Weighted clusters for the spin-1/2 XY model on the stacked triangular lattice, J = (−1, −1), Δ = 0

Spins 1/2 sit on the infinite stacked triangular lattice (identical layers directly above each other). Its 3D cell has one site (A), and A(1,0,0) is A shifted by (1,0,0) cells. Each cell's four bonds form two symmetry classes:
class 1, J₁ = −1: A–A(1,0,0), A–A(0,1,0), A–A(1,−1,0) (in a layer, making sheets)
class 2, J₂ = −1: A–A(0,0,1) (between layers, making chains)
H = Σ J (SˣᵢSˣⱼ + SʸᵢSʸⱼ + Δ SᶻᵢSᶻⱼ) counts each bond once, with Δ = 0 and ħ = 1. Bound the ground-state energy per site, e.

Bounds are rounded outwards (lower ones down, upper ones up). Unless stated otherwise, gaps and percentages come from the printed numbers.

Let t₁, t₂ be the means of ⟨SˣSˣ + SʸSʸ⟩ over each class and z₁, z₂ those of ⟨SᶻSᶻ⟩ over each class. Then e = −3t₁ − t₂. One bond splits by its total Sᶻ, with levels −0.5, 0.5, 0. Term by term, e ≥ −4 × 0.5 = −2.0000.

Any state bounds e from above. These repeat a unit along the given cell vectors, perhaps with commuting or disjoint gates on top, so that interval arithmetic can evaluate them on the infinite lattice.
optimized unit | repeated by | e ≤
one unentangled spin | (1,0,0) (0,1,0) (0,0,1) | −1 + 10⁻⁶
one spin with 4 commuting gates exp(−iθSᶻSᶻ), one a bond, in local axes | (1,0,0) (0,1,0) (0,0,1) | −1.0392
one 16-site cluster | (3,−2,0) (1,2,0) (0,0,2) | −1.0226
one 16-site cluster joined by four 4-site gates | (2,0,1) (2,−2,−1) (0,2,−2) | −1.0327

For Anderson's cluster bound, spread one cell's total couplings, −3 for t₁, −1 for t₂, 0 for z₁ and 0 for z₂, over the matching terms in a cluster, to make an operator W. Averaged over its symmetry copies, ⟨W⟩ = e in the ground state, so e ≥ λ for its lowest eigenvalue λ. The weights can be tuned, and other terms added with weights that cancel over equivalent places, since neither changes that average. These are six of 39 clusters tried with tuned weights, each the best trade-off of bound and simplicity in its size range, except V, picked as a weaker contrast:
I, a class-2 bond with three of its 14 neighbours: A, A(0,0,1), A(−1,0,0), A(0,−1,0), A(−1,1,0)
II, A with six of its eight neighbours: A, A(0,−1,0), A(−1,1,0), A(0,1,0), A(1,−1,0), A(0,0,1), A(0,0,−1)
III, A with its eight neighbours: A, A(0,0,1), A(0,0,−1), A(1,0,0), A(−1,0,0), A(0,1,0), A(0,−1,0), A(1,−1,0), A(−1,1,0)
IV, a class-1 bond with ten of its twelve neighbours: A, A(1,0,0), A(0,1,0), A(1,−1,0), A(0,−1,0), A(1,1,0), A(−1,1,0), A(2,−1,0), A(0,0,1), A(0,0,−1), A(1,0,1), A(1,0,−1)
V, a class-1 triangle with nine of its 15 neighbours: A, A(1,0,0), A(0,1,0), A(1,1,0), A(1,−1,0), A(−1,1,0), A(0,0,1), A(0,0,−1), A(1,0,1), A(1,0,−1), A(0,1,1), A(0,1,−1)
VI, a class-1 bond with its twelve neighbours: A, A(1,0,0), A(0,1,0), A(1,−1,0), A(−1,0,0), A(2,0,0), A(0,−1,0), A(1,1,0), A(−1,1,0), A(2,−1,0), A(0,0,1), A(0,0,−1), A(1,0,1), A(1,0,−1)

The table has certified lower bounds on e, with the number of free weights in brackets. The gap is from a row's best bound to the best trial state's energy, relative to that energy's magnitude, 1.0392.
cluster | sites | bonds by class | equal weights | tuned weights | added pair terms | added four-site terms | gap | seconds
I | 5 | 5+1 | −1.2496 | −1.2189 (4) | −1.2181 (6) | −1.2151 (10) | 17% | 0.1
II | 7 | 6+2 | −1.2049 | −1.1558 (2) | none free | none free | 11% | 0.7
III | 9 | 12+2 | −1.1543 | −1.1167 (2) | none free | −1.1167 (3) | 7.5% | 1
IV | 12 | 15+4 | −1.1467 | −1.1059 (8) | −1.1028 (18) | not run | 6.1% | 4
V | 12 | 15+6 | −1.1517 | −1.1214 (4) | −1.1167 (6) | −1.1166 (91) | 7.4% | 6
VI | 14 | 21+4 | −1.1342 | −1.0887 (12) | −1.0805 (30) | not run | 4.0% | 21
On VI, tuned weights close 48% of the gap from −1.1342 and added pair terms 8.6%.

Number the sites of VI from 1 to 14. Each row's terms share its weight evenly.
for | terms | equal weight | mean in a ground state of that W | tuned weight
t₁ | 1–2 | −1/7 | 0.243 | −2.51
t₁ | 1–3, 1–4, 2–3, 2–4 | −4/7 | 0.258 | −0.23
t₁ | 1–5, 2–6 | −2/7 | 0.262 | −0.23
t₁ | 1–7, 1–9, 2–8, 2–10 | −4/7 | 0.264 | −0.4
t₁ | 3–8, 3–9, 4–7, 4–10 | −4/7 | 0.296 | 0.09
t₁ | 5–7, 5–9, 6–8, 6–10 | −4/7 | 0.313 | 0.11
t₁ | 11–13, 12–14 | −2/7 | 0.328 | 0.17
t₂ | 1–11, 1–12, 2–13, 2–14 | −1 | 0.285 | −1
z₁ | 1–2 | 0 | −0.015 | −2.13
z₁ | 1–3, 1–4, 2–3, 2–4 | 0 | −0.023 | 0.5
z₁ | 1–5, 2–6 | 0 | −0.025 | 0.37
z₁ | 1–7, 1–9, 2–8, 2–10 | 0 | −0.025 | 0.79
z₁ | 3–8, 3–9, 4–7, 4–10 | 0 | −0.059 | 0.12
z₁ | 5–7, 5–9, 6–8, 6–10 | 0 | −0.073 | 0.14
z₁ | 11–13, 12–14 | 0 | −0.085 | 0.21
z₂ | 1–11, 1–12, 2–13, 2–14 | 0 | −0.049 | 0
Equal weights let t₁ be 0.243 on 1–2 but 0.328 on the equivalent 11–13. Tuning gives these two terms the weights −2.5 and 0.085, and both means become 0.273 in a mixture of the tuned W's lowest states. For total Sᶻ = 0, 1, 2, 3, 4, W's lowest levels are −1.0886, −1.0886, −1.0870, −1.0855, −1.0528, and no other sector goes below the least of them. With these rounded weights, interval Cholesky factorization proves W ≥ −1.0887, so e ≥ −1.0887.

That optimum still tells apart operators that the lattice makes equivalent. Added terms equalize the sets (a), (b) and (c) in turn, each the best of up to four tried, using eight of the 18 further free weights.
set | added terms | mean just before its turn | weight
(a) | Sᶻ₁Sᶻ₁₃, Sᶻ₁Sᶻ₁₄, Sᶻ₂Sᶻ₁₁, Sᶻ₂Sᶻ₁₂ | −0.009 | 0.738
(a) | Sᶻ₃Sᶻ₁₃, Sᶻ₃Sᶻ₁₄, Sᶻ₄Sᶻ₁₃, Sᶻ₄Sᶻ₁₄, Sᶻ₃Sᶻ₁₁, Sᶻ₄Sᶻ₁₁, Sᶻ₃Sᶻ₁₂, Sᶻ₄Sᶻ₁₂ | −0.022 | −0.587
(a) | Sᶻ₅Sᶻ₁₁, Sᶻ₅Sᶻ₁₂, Sᶻ₆Sᶻ₁₃, Sᶻ₆Sᶻ₁₄ | −0.022 | −0.02
(a) | Sᶻ₇Sᶻ₁₁, Sᶻ₇Sᶻ₁₂, Sᶻ₉Sᶻ₁₁, Sᶻ₉Sᶻ₁₂, Sᶻ₈Sᶻ₁₃, Sᶻ₁₀Sᶻ₁₃, Sᶻ₈Sᶻ₁₄, Sᶻ₁₀Sᶻ₁₄ | −0.022 | −0.131
(b) | SˣSˣ + SʸSʸ on 1–6, 2–5 | 0.257 | −0.362
(b) | SˣSˣ + SʸSʸ on 3–7, 3–10, 4–8, 4–9 | 0.271 | 0.361
(b) | SˣSˣ + SʸSʸ on 7–10, 8–9 | 0.266 | 0.001
(c) | Sᶻ₁Sᶻ₈, Sᶻ₁Sᶻ₁₀, Sᶻ₂Sᶻ₇, Sᶻ₂Sᶻ₉ | −0.009 | 0.511
(c) | Sᶻ₃Sᶻ₄ | −0.028 | −0.184
(c) | Sᶻ₃Sᶻ₆, Sᶻ₄Sᶻ₆, Sᶻ₃Sᶻ₅, Sᶻ₄Sᶻ₅ | −0.019 | −0.293
(c) | Sᶻ₈Sᶻ₁₀, Sᶻ₇Sᶻ₉ | −0.018 | −0.034
The 16 earlier weights are now −0.42, −1.934, −0.135, −0.984, 0.27, 0.056, 0.147, −1, 0.121, −1.087, 0.486, 0.163, 0.064, 0.078, 0.175, 0. With this rounding, W ≥ −1.0830, so e ≥ −1.0830, a gain of 0.0057. With unrounded weights, the three steps bring 25%, 5% and 70% of the gain. The table's −1.0805 comes from a separate certificate, with all 30 free weights tuned to seven decimals.

The best lower bound is the table's entry for VI with added pair terms, whose certificate isn't printed. So −1.0805 ≤ e ≤ −1.0392, which is 0.0392 to 0.0805 below the unentangled state's −1. Quantum Monte Carlo on 1000 sites at temperature 1/40 gives an uncertified −1.0446 ± 0.0002, 87% of the way from the lower bound to the upper.
uncertified mean | optimum of cluster VI | best trial state | difference × coefficient in e
t₁ | 0.2719 | 0.2611 | 0.0324
t₂ | 0.2647 | 0.2560 | 0.0087
z₁ | −0.0242 | −0.0184 | 0.0000
z₂ | −0.0158 | −0.0169 | 0.0000
The last column adds up to 0.0411, which differs from cluster VI's gap of 0.0413 owing to rounding.

Retuning cluster IV, without added terms, at other values of Δ gives these bounds, beside its uncertified means:
Δ | e ≥ | t₁ | t₂ | z₁ | z₂
−0.6 | −1.1841 | 0.28 | 0.26 | −0.04 | −0.03
−0.4 | −1.1565 | 0.28 | 0.27 | −0.04 | −0.02
−0.2 | −1.1306 | 0.28 | 0.27 | −0.04 | −0.02
0.2 | −1.0825 | 0.28 | 0.27 | −0.03 | −0.02
0.4 | −1.0601 | 0.28 | 0.27 | −0.03 | −0.02
0.8 | −1.0189 | 0.28 | 0.27 | −0.03 | −0.02
Used as a trial state at another Δ, the original ground state has energy e + (−3z₁ − z₂)(Δ), which can't be below that row's bound. Since e ≤ −1.0392, Δ = 0.8 gives 3z₁ + z₂ ≤ (−1.0189 + 1.0392)/(−0.8) ≤ −0.025 and Δ = −0.6 gives 3z₁ + z₂ ≥ (−1.1841 + 1.0392)/0.6 ≥ −0.242.